A Landau-level droplet of twelve bosons at L = 15 with contact repulsion: bounds from smaller clusters

Twelve bosons in the plane are restricted to one Landau level, with orbitals of angular momentum 0, 1, 2, … and total angular momentum L = 15, which leaves 172 states. A pair of relative angular momentum m (even) has the energy V_m = 1 at m = 0 and 0 beyond. Bound the least interaction energy E.

After allowing for any numerical error, bounds are rounded outwards (lower ones down, upper ones up), the certificate's constant down, and the first term of each S(x) up. Gaps come from the printed numbers.

The energy is Σ V_m n_m, where n_m ≥ 0 is the mean number of pairs with that m, so conditions on the n_m bound it from below. The m of the 66 pairs sum to 12/2 times the part of L that isn't in the centre of mass, so Σ m n_m ≤ 12·15/2 = 90, a mean m ≤ 15/11. The optimum, on the convex hull of V_m, is n₀ = 21 and n₂ = 45, with V₀ = 1 and V₂ = 0, so E ≥ 21·1 + 45·0 → 21.00.

The guiding-centre structure factor at wave number √x is a mean square. Averaged over directions, that says S(x) = 6 exp(x/2) + Σ n_m L_m(x) ≥ 0, with Laguerre's L_m. With the first term rounded up, that optimum has S(2) ≈ 16.31 + 21·1.000 + 45·(−1.000) ≈ −7.7. Imposing it at 19 points up to x = 5 gives 23.30, at n₀ ≈ 23.31, n₂ ≈ 40.39 and n₄ = 2.307 (rounded afterwards). The rounded certificate is V_m ≥ 0.7 − 0.2 m + 0.3 L_m(2) for m = 0, 2, …, 14, so E ≥ 66·0.7 − 0.2·90 − 0.3·16.31 ≥ 23.30.

Clusters give another bound. Let e_k(M) be the least energy of k particles with angular momentum M. Any k of the twelve have the same energy per pair as the whole, and a mean internal M ≤ 15(k − 1)/11, so the lower convex hull of e_k over all M ≤ 15 bounds that energy. Only M near the mean are listed, but the hull also takes in the others, bounded by diagonalization or by the hull for k − 1.
k = 3, mean M ≤ 30/11: for M = 0 to 7, e₃ ≥ 3, 3, 1.5, 0.75, 0.75, 0.75, 0, 0. The one internal state at M = 0 has 3 V₀. The one internal state at M = 3 has (3 V₀ + 9 V₂)/4. The hull rests on M = 0 and 3, so E ≥ (66/3)·[(1/11)·3 + (10/11)·0.75] ≥ 21.00.
k = 4, mean M ≤ 45/11: for M = 0 to 9, e₄ ≥ 6, 5.9999, 4, 3, 2, 1.9999, 1.3818, 1.3749, 0.6635, 0.6635. The hull rests on M = 4 and 8, so E ≥ (66/6)·[(43/44)·2 + (1/44)·0.6635] ≥ 21.66.
k = 5, mean M ≤ 60/11: for M = 1 to 10, e₅ ≥ 9.9999, 7.5, 6.25, 5, 3.75, 3.7499, 3.547, 2.3764, 2.2579, 1.8005. The hull rests on M = 5 and 8, so E ≥ (66/10)·[(28/33)·3.75 + (5/33)·2.3764] ≥ 23.37.
k = 6, mean M ≤ 75/11: for M = 2 to 11, e₆ ≥ 12, 10.5, 9, 7.5, 6, 5.9999, 5.2123, 4.5863, 3.87, 3.8344. The hull rests on M = 6 and 10, so E ≥ (66/15)·[(35/44)·6 + (9/44)·3.87] ≥ 24.48.
k = 7, mean M ≤ 90/11: for M = 4 to 13, e₇ ≥ 14, 12.25, 10.5, 8.75, 8.7499, 8.1539, 6.9697, 6.4215, 5.7553, 5.7553. The hull rests on M = 7 and 12, so E ≥ (66/21)·[(42/55)·8.75 + (13/55)·5.7553] ≥ 25.27.
k = 8, mean M ≤ 105/11: for M = 5 to 14, e₈ ≥ 18, 16, 14, 12, 11.9999, 11.2385, 10.0995, 9.2296, 8.8555, 7.9276. The hull rests on M = 8 and 12, so E ≥ (66/28)·[(27/44)·12 + (17/44)·9.2296] ≥ 25.76.

From above, the best single configuration, in the orbitals 1¹¹ 4¹ (exponents are occupations), has n₀, n₂, …, n₁₄ ≈ 30.94, 28.88, 6.19, 0, 0, 0, 0, 0 and, from all its unrounded n_m, E ≤ 30.94. Diagonalization gives 27.32, 33.37, 4.33, 0.97, 0.02, 7×10⁻⁵, 1×10⁻⁷, 0.00 and E ≤ 27.32.
bound | largest matrix | E ≥ | gap/27.32 | time
pairs | 1 | 21.00 | 23% | –
pairs and S(x) | 1 | 23.30 | 15% | 2 ms
k = 3 | 8 | 21.00 | 23% | 10 ms
k = 4 | 18 | 21.66 | 21% | 10 ms
k = 5 | 37 | 23.37 | 14% | 20 ms
k = 6 | 110 | 24.48 | 10% | 20 ms
k = 7 | 105 | 25.27 | 7.5% | 20 ms
k = 8 | 146 | 25.76 | 5.7% | 20 ms

For L = 12 to 17, the best of these methods, rerun at each L, put E in [30.00, 30.01], [27.84, 30.01], [26.80, 29.35], [25.76, 27.32], [24.72, 26.01], [23.68, 25.20].